Ising triangular-lattice fragment of four spins with a uniform cavity mode

With Pauli matrices X, Y, Z, and no cut-off on the quanta, whose energy is the unit,
H = h + a†a + gV(a + a†), g = 0.4,
h = 0.5(X₁ + X₂ + X₃ + X₄) + 0.25(Z₁Z₂ + Z₁Z₃ + Z₂Z₃ + Z₂Z₄ + Z₃Z₄),
V = Z₁ + Z₂ + Z₃ + Z₄.
Enclose the lowest energy E.

Bounds are rounded outwards (lower ones down, upper ones up). Gaps come from the printed numbers.

h has the lowest level −2.1226. With |A|² = A†A, dropping |a + gV|² leaves h − 0.16V² ≥ −2.709, where
V² = 4 + 2(Z₁Z₂ + Z₁Z₃ + Z₁Z₄ + Z₂Z₃ + Z₂Z₄ + Z₃Z₄).
The bound ignores the commutators
C = [h, V] = −i(Y₁ + Y₂ + Y₃ + Y₄),
D = [V, C] = −2(X₁ + X₂ + X₃ + X₄),
C†C = 4 + 2(Y₁Y₂ + Y₁Y₃ + Y₁Y₄ + Y₂Y₃ + Y₂Y₄ + Y₃Y₄).

Eigenstates have ⟨[H, Va]⟩ = ⟨(C − V)a − gV²⟩ = 0. Adding cg times this and its adjoint turns the square into |a + g(1 − c)V − gcC|², and leaves h − g²[(1 + c²)V² − c(1 − c)D + c²C†C]. Its lowest level, a lower bound on E for any c, is at least −2.583 at c = 0.15, −2.568 at 0.2, −2.566 at 0.25, −2.577 at 0.3 and −2.642 at 0.4 (near the best of eleven values tried, 6 ms in all). For c = 0.25 the operator is
h − 0.17V² + 0.03D − 0.01C†C = −0.72 + 0.44(X₁ + X₂ + X₃ + X₄) − 0.02(Y₁Y₂ + Y₁Y₃ + Y₁Y₄ + Y₂Y₃ + Y₂Y₄ + Y₃Y₄) − 0.09(Z₁Z₂ + Z₁Z₃ + Z₂Z₃ + Z₂Z₄ + Z₃Z₄) − 0.34Z₁Z₄.

The adiabatic bound works with the coordinate q = (a + a†)/2 instead. The zero-point energy of an oscillator of frequency κ gives a†a ≥ (1 − κ²)q² − (1 − κ)/2, and what is left can be minimized at each q. The lowest level of h + 0.8qV is concave in q, so it lies above its chords, and its slope is at most 3.2 in size. At q = 0, ±0.25, …, ±2 it is at least −2.123, −2.189, −2.385, −2.702, −3.13, −3.656, −4.261, −4.924, −5.627. With κ = 0.2 the worst piece is −1.418 − 1.712q + 0.96q² − 0.4, at q ≈ 0.892, so E ≥ −2.582. A finer and wider grid gives −2.571 at κ = 0.2, and a coherent state at q = 0.75 gives E ≤ −2.139.

Ritz gives −2.286 with 1 quantum, −2.344 with 2, −2.388 with 4 and −2.398356 with 8. From below, E ≥ x if every 16×16 pivot Fₙ = h + n − x − (n + 1)g²VFₙ₊₁⁻¹V is positive, where a completed square shows Fₙ ≥ n/2 for large n. With that and Ritz at 22 quanta, E is in [−2.3984498, −2.3984497] (30 ms). Relative to the shift from h's level (≈ 0.276) the gaps are 113% (square), 61% (commutator) and 63% (adiabatic).

uncertified means | h | V² | D | C†C
lowest level at c = 0 | −1.78 | 5.78 | 7.70 | 2.62
at c = 0.25 | −1.68 | 6.39 | 7.54 | 2.30
Ritz state, with ⟨a†a⟩ ≈ 0.44 | −1.66 | 5.33 | 6.98 | 5.06

As g varies, with the lower bounds on the left:
g | square | commutator (c) | adiabatic (κ) | E | coherent state
0.1 | −2.148 | −2.139 (0.25) | −2.143 (0.96) | [−2.133, −2.132] | −2.122
0.2 | −2.230 | −2.192 (0.25) | −2.198 (0.85) | [−2.166, −2.165] | −2.122
0.3 | −2.390 | −2.302 (0.25) | −2.304 (0.65) | [−2.234, −2.233] | −2.122
0.4 | −2.709 | −2.566 (0.25) | −2.571 (0.2) | [−2.399, −2.398] | −2.139
0.6 | −4.875 | −4.839 (0.05) | −5.222 (0.05) | [−4.748, −4.747] | −4.730
0.8 | −9.151 | −9.138 (0.03) | −9.602 (0) | [−9.105, −9.104] | −9.098